A lower bound worked in full for H₂CAs with C–H1 at 2.2 Å, (3e, 3o)

The model geometry is planar C2v, with these bond lengths in Å: C–As 1.77; each C–H 1.10. Angle: H1–C–H2 115°. From there C–H1 is set to 2.2 Å, the pieces moving rigidly. H is the Coulomb Hamiltonian of 3 electrons in the 3 natural orbitals of a ²A′ CASSCF/cc-pVDZ solution, with 19 inner orbitals (14 a′, 5 a″) kept full.

Orbitals (Cs labels; main atomic weights):
1 (a′): σ(C–H1); C 2p 45%, As 4p 31%
2 (a′): nonbonding; H1 1s 69%, As 4p 29%
3 (a′): σ*(C–H1); As 4p 39%, C 2p 38%

With E_pq = Σ_σ a†_pσ a_qσ, and leaving out the constant energy of the nuclei and inner orbitals, H = Σ h_pq E_pq + ½ Σ (pq|rs)(E_pq E_rs − δ_qr E_ps). The integrals below, rounded to whole millihartrees (mEh), define this finite model, whose lower bounds say nothing about the continuum. Those not related to them by permutation symmetry are zero.
h₁₁ = −1012, h₂₂ = −853, h₃₃ = −782, h₁₂ = 68, h₁₃ = −106, h₂₃ = −52
(11|11) = 371, (22|22) = 405, (33|33) = 370, (11|22) = 286, (11|33) = 363, (22|33) = 286
(12|12) = 78, (13|13) = 109, (23|23) = 85
(11|12) = 1, (11|13) = 83, (11|23) = 10, (12|13) = −3, (12|22) = −84, (12|23) = −77, (12|33) = 5, (13|22) = −20, (13|23) = 11, (13|33) = 78, (22|23) = 90, (23|33) = 6

Enclose its lowest doublet energy E by a trial state and a certificate short enough to check.

Energy bounds are rounded outwards (lower ones down, upper ones up), and floors on eigenvalues and the certificate's constant are rounded down. Gaps come from the printed energies.

The determinant Φ with occupations |210⟩ has E₀ = 2h₁₁ + h₂₂ + (11|11) + 2(11|22) − (12|12) = −2012. These orthogonal functions have its spin:
E₃₁²Φ/2, with coupling to Φ (13|13) = 109, lies −2h₁₁ + 2h₃₃ − (11|11) + (33|33) − 2(11|22) + 2(22|33) + (12|12) − (23|23) = 452 above it
E₃₂E₂₁Φ, with squared norm 2 and coupling to Φ h₁₃ + (11|13) + (12|23) + (13|22) = −120
On Φ and these, H − E₀ has the lower triangle [0; 109, 452; −120, 106, 583]. The coefficients 1, −0.26, 0.21 give E ≤ −2012 − 62.3897/1.1558 ≤ −2065.97. Full CI, which is numerically exact, gives E ≤ −2076.362, so the correlation energy E₀ − E is 64.362 mEh.

On 3 electrons, H is a sum over pairs of K = (h + h′)/2 + v, where h and h′ act on the pair's two electrons and v is their repulsion. A doublet has on average 1.5 singlet and 1.5 triplet pairs. Each costs at least K's lowest eigenvalue for its spin (the D condition). The normalized pair 11 has 2×(−1012)/2 + 371 = −641.0, and 12 has (−1012 − 853)/2 + 286 ± 78. Here are K's blocks, as rounded lower triangles, each with a floor on its eigenvalues that was proved by exact elimination.
Singlet 11, 12, 13, 22, 23, 33: [−641.0; 49.5, −568.5; 42.4, −19.0, −425.0; 78.0, −70.7, −108.9, −448.0; −4.2, −150.0, 50.0, 90.5, −446.5; 109.0, 15.6, 35.4, 85.0, −28.3, −412.0] ≥ −736.1
Triplet 12, 13, 23: [−724.5; −13.0, −643.0; −4.0, 28.0, −616.5] ≥ −726.6
So E ≥ −1.5×736.1 − 1.5×726.6 ≥ −2194.1, a gap of 183% of the correlation energy.

Holes give the Q condition. The full shell has the Fock elements F₁₁ = −1012 + 371 + 2×286 − 78 + 2×363 − 109 = 470, F₂₂ = −853 + 405 + 2×286 − 78 + 2×286 − 85 = 533, F₃₃ = −782 + 370 + 2×363 − 109 + 2×286 − 85 = 692, F₁₂ = −16, F₁₃ = 92 and F₂₃ = 67, and the energy tr(h + F) = −952. Its 3 holes have −F for h and the same repulsion, and form 1.5 singlet and 1.5 triplet pairs.
Singlet 11, 12, 13, 22, 23, 33: [−99.0; 12.7, −137.5; 52.3, −26.5, −109.0; 78.0, −107.5, −108.9, −128.0; −4.2, −143.0, 24.0, 79.9, −241.5; 109.0, 15.6, 45.3, 85.0, −38.9, −322.0] ≥ −417.9
Triplet 12, 13, 23: [−293.5; −20.5, −327.0; −11.0, 2.0, −411.5] ≥ −412.6
So E ≥ −952 − 1.5×417.9 − 1.5×412.6 ≥ −2197.8, a gap of 189%.

Subtracting squares first does better. Let γ_pq = ⟨E_pq⟩ and Γ_pq,rs = Σ_στ ⟨a†_pσ a†_qτ a_sτ a_rσ⟩ = Γ_qp,sr = Γ_rs,pq in a real state, so that ⟨H⟩ = Σ h_pq γ_pq + ½ Σ (pr|qs) Γ_pq,rs. ‖B‖² is ⟨B†B⟩ summed over any spin components, and P†_pq = a†_p↑a†_q↓ + a†_q↑a†_p↓ (one term if p = q).
s₁ = ‖P†₁₂ − 0.92P†₂₂ − 0.41P†₂₃‖² = 3.1826 − γ₁₁ − 2.0145γ₂₂ − 0.1681γ₃₃ + 1.84γ₁₂ + 0.82γ₁₃ − 0.7544γ₂₃ + Γ₁₂,₁₂ + Γ₁₂,₂₁ + 0.4232Γ₂₂,₂₂ + 0.1681Γ₂₃,₂₃ + 0.1681Γ₂₃,₃₂ − 1.84Γ₁₂,₂₂ − 0.82Γ₁₂,₂₃ − 0.82Γ₁₂,₃₂ + 0.7544Γ₂₂,₂₃
s₂ = ‖P†₁₁ + 0.41P†₂₂ + 0.33P†₃₃‖² = 1.277 − γ₁₁ − 0.1681γ₂₂ − 0.1089γ₃₃ + 0.5Γ₁₁,₁₁ + 0.08405Γ₂₂,₂₂ + 0.05445Γ₃₃,₃₃ + 0.41Γ₁₁,₂₂ + 0.33Γ₁₁,₃₃ + 0.1353Γ₂₂,₃₃
s₃ = ‖P†₁₃ + 0.73P†₁₁ + 0.24P†₃₃‖² = 2.5905 − 1.5329γ₁₁ − 1.0576γ₃₃ − 1.94γ₁₃ + 0.26645Γ₁₁,₁₁ + Γ₁₃,₁₃ + Γ₁₃,₃₁ + 0.0288Γ₃₃,₃₃ + 1.46Γ₁₁,₁₃ + 0.1752Γ₁₁,₃₃ + 0.48Γ₁₃,₃₃
s₄ = ‖P†₂₂ + 0.8P†₁₂ − 0.28P†₂₃‖² = 2.4368 − 0.64γ₁₁ − 1.7184γ₂₂ − 0.0784γ₃₃ − 1.6γ₁₂ + 0.448γ₁₃ + 0.56γ₂₃ + 0.64Γ₁₂,₁₂ + 0.64Γ₁₂,₂₁ + 0.5Γ₂₂,₂₂ + 0.0784Γ₂₃,₂₃ + 0.0784Γ₂₃,₃₂ + 1.6Γ₁₂,₂₂ − 0.448Γ₁₂,₂₃ − 0.448Γ₁₂,₃₂ − 0.56Γ₂₂,₂₃

In ⟨H⟩ − 81s₁ − 137.4s₂ − 29.7s₃ − 15.6s₄, these coefficients change:
constant: −3.1826×81 − 1.277×137.4 − 2.5905×29.7 − 2.4368×15.6 ≥ −548.21
γ₁₁: −1012 + 81 + 137.4 + 1.5329×29.7 + 0.64×15.6 ≈ −738.09
γ₂₂: −853 + 2.0145×81 + 0.1681×137.4 + 1.7184×15.6 ≈ −639.92
γ₃₃: −782 + 0.1681×81 + 0.1089×137.4 + 1.0576×29.7 + 0.0784×15.6 ≈ −720.79
γ₁₂: 136 − 1.84×81 + 1.6×15.6 = 11.92
γ₁₃: −212 − 0.82×81 + 1.94×29.7 − 0.448×15.6 ≈ −227.79
γ₂₃: −104 + 0.7544×81 − 0.56×15.6 ≈ −51.63
Γ₁₁,₁₁: 185.5 − 0.5×137.4 − 0.26645×29.7 ≈ 108.89
Γ₁₂,₁₂: 286 − 81 − 0.64×15.6 ≈ 195.02
Γ₁₂,₂₁: 78 − 81 − 0.64×15.6 ≈ −12.98
Γ₁₃,₁₃: 363 − 29.7 = 333.3
Γ₁₃,₃₁: 109 − 29.7 = 79.3
Γ₂₂,₂₂: 202.5 − 0.4232×81 − 0.08405×137.4 − 0.5×15.6 ≈ 148.87
Γ₂₃,₂₃: 286 − 0.1681×81 − 0.0784×15.6 ≈ 271.16
Γ₂₃,₃₂: 85 − 0.1681×81 − 0.0784×15.6 ≈ 70.16
Γ₃₃,₃₃: 185 − 0.05445×137.4 − 0.0288×29.7 ≈ 176.66
Γ₁₁,₁₃: 166 − 1.46×29.7 ≈ 122.64
Γ₁₁,₂₂: 78 − 0.41×137.4 ≈ 21.67
Γ₁₁,₃₃: 109 − 0.33×137.4 − 0.1752×29.7 ≈ 58.45
Γ₁₂,₂₂: −168 + 1.84×81 − 1.6×15.6 = −43.92
Γ₁₂,₂₃: −154 + 0.82×81 + 0.448×15.6 ≈ −80.59
Γ₁₂,₃₂: −40 + 0.82×81 + 0.448×15.6 ≈ 33.41
Γ₁₃,₃₃: 156 − 0.48×29.7 ≈ 141.74
Γ₂₂,₂₃: 180 − 0.7544×81 + 0.56×15.6 ≈ 127.63
Γ₂₂,₃₃: 85 − 0.1353×137.4 ≈ 66.41
Sharing each, unrounded, among its equal moments gives new integrals, and a new K.
Singlet 11, 12, 13, 22, 23, 33: [−520.32; 5.63, −506.97; 6.18, −5.91, −316.84; 21.67, −26.84, −108.89, −342.18; −4.24, −80.54, 18.98, 71.99, −339.03; 58.45, 15.56, 19.69, 66.41, −9.77, −367.46] ≥ −540.15
Triplet 12, 13, 23: [−481.01; 0.09, −475.44; −0.05, −3.02, −479.35] ≥ −481.02
So E ≥ −548.21 − 1.5×540.15 − 1.5×481.02 ≥ −2079.97, a gap of 5.6%, and with the short trial state −2079.97 ≤ E ≤ −2065.97.

What each square buys, with the weights optimized afresh each time:
square | E ≥ with those up to it | E ≥ with all but it
s₁ | −2120.9 | −2170.1
s₂ | −2101.1 | −2115.9
s₃ | −2089.4 | −2098.2
s₄ | −2079.9 | −2089.4

A semidefinite program over all squares of aa, a†a† and a†a (DQG) certifies −2079.11 (a gap of 4.3%, in 0.04 s). Adding T1 and T2′, the sums of two squares of cubic operators whose three-electron terms cancel, gives −2076.363 (exact but for rounding).